Superlattice of three kinds of layer, with ε₁, ε₂, ε₃, ε₄, ε₅, ε₆, ε₇ and ε₈

An infinite stack has layers of kinds A, B and C. A bracket is 1 if the layers that end at i match it, forwards or backwards, and 0 otherwise, where a dot matches any layer. The energy is the sum over i of w = ε₁[B] + ε₂[C] + ε₃[AB] + ε₄[AC] + ε₅[BC] + ε₆[A.C] + ε₇[B.B] + ε₈[C.C]. Bound the least energy per layer, E₀, over all sequences, for (ε₁, ε₂, ε₃, ε₄, ε₅, ε₆, ε₇, ε₈) = (−2, 5, −1, −4, 2, 4, 3, 3), (−6, 6, −3, 5, −4, −4, 1, 3) and (−2, −1, −1, 1, 2, 1, 2, 2).

A sequence is a walk v → v′ on 9 states, the last two symbols, and w(x) is the cost of appending x. For any function u, u(v′) − u(v) telescopes, so E₀ ≥ min [w + u(v′) − u(v)] over all steps. Any cycle's mean cost is an upper bound, and the best u reaches the minimum mean cycle.

For (−2, 5, −1, −4, 2, 4, 3, 3), no step is cheaper than appending A to AC, so E₀ ≥ −4. Howard's policy iteration chooses one step p from each state, at first the cheapest. It keeps the best cycle, reroutes the states that miss it, and solves u(v) = w − (cycle mean) + u(v′) along p. The next round takes the steps of least w + u(v′). The table gives each round's p, after rerouting, and its u.

v | w(A) | w(B) | w(C) | p₁ | u₁ | p₂ | u₂
AA | 0 | −3 | 5 | B | 0 | B | −6/5
AB | −1 | −2 | 11 | B | 3/2 | B | 0
AC | −4 | 0 | 9 | A | −5/2 | A | −17/5
BA | 0 | 0 | 1 | A | 3/2 | C | −3/5
BB | −1 | 1 | 7 | A | 2 | A | 1/5
BC | −4 | 3 | 5 | A | −5/2 | A | −17/5
CA | 4 | −3 | 4 | B | 0 | B | −6/5
CB | 3 | −2 | 10 | B | 3/2 | B | 0
CC | 0 | 0 | 8 | A | 3/2 | A | 3/5

Gaps are relative to the full range of the energy per layer, from the minimum to the maximum mean cycle, 49/5.
Round 1: repeating (BBAA) gives E₀ ≤ −3/2. The worst step, BA → AC, gives E₀ ≥ 1 − 5/2 − 3/2 = −3, a gap of 15%.
Round 2: repeating (BACAB) gives E₀ ≤ −9/5. Take u = u₂. Then no excess Δ = w + u(v′) − u(v) + 9/5 is negative:

v | u | Δ(A) | Δ(B) | Δ(C)
AA | −6/5 | 9/5 | 0 | 23/5
AB | 0 | 1/5 | 0 | 47/5
AC | −17/5 | 0 | 26/5 | 74/5
BA | −3/5 | 6/5 | 12/5 | 0
BB | 1/5 | 0 | 14/5 | 26/5
BC | −17/5 | 0 | 41/5 | 54/5
CA | −6/5 | 29/5 | 0 | 18/5
CB | 0 | 21/5 | 0 | 42/5
CC | 3/5 | 0 | 6/5 | 49/5

Δ vanishes along AC → CA → AB → BB → BA → AC, which repeats (ABBAC), so E₀ = (2ε₁ + ε₂ + 2ε₃ + 2ε₄)/5 = −9/5. No other cycle ties. A cheapest fault, …(ABBAC) ABAC (ABBAC)…, pays 1/5 on AB → BA. Now vary ε₂ alone. As E₀ is concave, certificates at the crossings and limits (not shown) prove the whole table.

a ground state | E₀ | range
(C) | 3 + ε₂ | ε₂ ≤ −11
(AC) | (ε₂ − 5)/2 | −11 ≤ ε₂ ≤ −2
(ABAC) | (ε₂ − 12)/4 | −2 ≤ ε₂ ≤ 4
(ABBAC) | (ε₂ − 14)/5 | 4 ≤ ε₂ ≤ 13/2
(AABB) | −3/2 | ε₂ ≥ 13/2

For (−6, 6, −3, 5, −4, −4, 1, 3), no step is cheaper than appending B to AC, so E₀ ≥ −6 − 4 = −10.

v | w(A) | w(B) | w(C) | p₁ | u₁ | p₂ | u₂ | p₃ | u₃
AA | 0 | −9 | 7 | B | −5 | B | −5/2 | B | −5/2
AB | −3 | −6 | −2 | B | −1 | C | 0 | C | 0
AC | 5 | −10 | 2 | B | −11 | B | −11/2 | B | −11/2
BA | 0 | −8 | 11 | B | −4 | B | −3/2 | B | −3/2
BB | −3 | −5 | 2 | B | 0 | C | 4 | A | 2
BC | 5 | −9 | 6 | B | −10 | B | −9/2 | B | −9/2
CA | −4 | −9 | 14 | B | −5 | B | −5/2 | B | −5/2
CB | −7 | −6 | 5 | A | −6 | A | −2 | A | −2
CC | 1 | −10 | 9 | B | −11 | B | −11/2 | B | −11/2

Gaps are relative to the full range, 16.
Round 1: repeating (B) gives E₀ ≤ −5. The worst step, AB → BC, gives E₀ ≥ −2 − 10 + 1 = −11, a gap of 38%.
Round 2: repeating (CBAB) gives E₀ ≤ −13/2. The worst step, BB → BA, gives E₀ ≥ −3 − 3/2 − 4 = −17/2, a gap of 13%.
Round 3: repeating (CBAB) gives E₀ ≤ −13/2. Take u = u₃. Then no excess Δ = w + u(v′) − u(v) + 13/2 is negative:

v | u | Δ(A) | Δ(B) | Δ(C)
AA | −5/2 | 13/2 | 0 | 21/2
AB | 0 | 2 | 5/2 | 0
AC | −11/2 | 29/2 | 0 | 17/2
BA | −3/2 | 11/2 | 0 | 27/2
BB | 2 | 0 | 3/2 | 2
BC | −9/2 | 27/2 | 0 | 23/2
CA | −5/2 | 5/2 | 0 | 35/2
CB | −2 | 0 | 9/2 | 9
CC | −11/2 | 21/2 | 0 | 31/2

Δ vanishes along CB → BA → AB → BC → CB, which repeats (ABCB), so E₀ = (2ε₁ + ε₂ + 2ε₃ + 2ε₅ + 2ε₆ + 2ε₇)/4 = −13/2. No other cycle ties. A cheapest fault, …(ABCB) ABABCB (ABCB)…, pays 2 on AB → BA. Now vary ε₄ alone.

a ground state | E₀ | range
(AC) | (9 + 2ε₄)/2 | ε₄ ≤ −31/2
(AAC) | (2ε₄ − 2)/3 | −31/2 ≤ ε₄ ≤ −73/8
(AACBABC) | (2ε₄ − 29)/7 | −73/8 ≤ ε₄ ≤ −33/4
(ABCB) | −13/2 | ε₄ ≥ −33/4

For (−2, −1, −1, 1, 2, 1, 2, 2), no step is cheaper than appending B to AA, so E₀ ≥ −2 − 1 = −3.

v | w(A) | w(B) | w(C) | p₁ | u₁ | p₂ | u₂
AA | 0 | −3 | 1 | B | −5/3 | B | 0
AB | −1 | −2 | 2 | B | 0 | B | 3/2
AC | 1 | 0 | 0 | B | 4/3 | A | 5/2
BA | 0 | −1 | 0 | B | 1/3 | A | 3/2
BB | −1 | 0 | 1 | A | 2/3 | A | 2
BC | 1 | 2 | −1 | C | 5/3 | A | 5/2
CA | 1 | −3 | 2 | B | −5/3 | B | 0
CB | 0 | −2 | 3 | B | 0 | B | 3/2
CC | 2 | 0 | 1 | B | 4/3 | B | 3

Gaps are relative to the full range, 4.
Round 1: repeating (BAB) gives E₀ ≤ −4/3. The worst step, BC → CA, gives E₀ ≥ 1 − 5/3 − 5/3 = −7/3, a gap of 25%.
Round 2: repeating (BBAA) gives E₀ ≤ −3/2. Take u = u₂. Then no excess Δ = w + u(v′) − u(v) + 3/2 is negative:

v | u | Δ(A) | Δ(B) | Δ(C)
AA | 0 | 3/2 | 0 | 5
AB | 3/2 | 1/2 | 0 | 9/2
AC | 5/2 | 0 | 1/2 | 2
BA | 3/2 | 0 | 1/2 | 5/2
BB | 2 | 0 | 3/2 | 3
BC | 5/2 | 0 | 5/2 | 1
CA | 0 | 5/2 | 0 | 6
CB | 3/2 | 3/2 | 0 | 11/2
CC | 3 | 1/2 | 0 | 5/2

Δ vanishes along BB → BA → AA → AB → BB, which repeats (AABB), so E₀ = (ε₁ + ε₃)/2 = −3/2. No other cycle ties. A cheapest fault, …(AABB) ABB (AABB)…, pays 1/2 on BA → AB. Now vary ε₅ alone.

a ground state | E₀ | range
(BC) | (1 + 2ε₅)/2 | ε₅ ≤ −9/2
(BBC) | (2ε₅ − 3)/3 | −9/2 ≤ ε₅ ≤ −3
(BBCC) | (ε₅ − 3)/2 | −3 ≤ ε₅ ≤ 0
(AABB) | −3/2 | ε₅ ≥ 0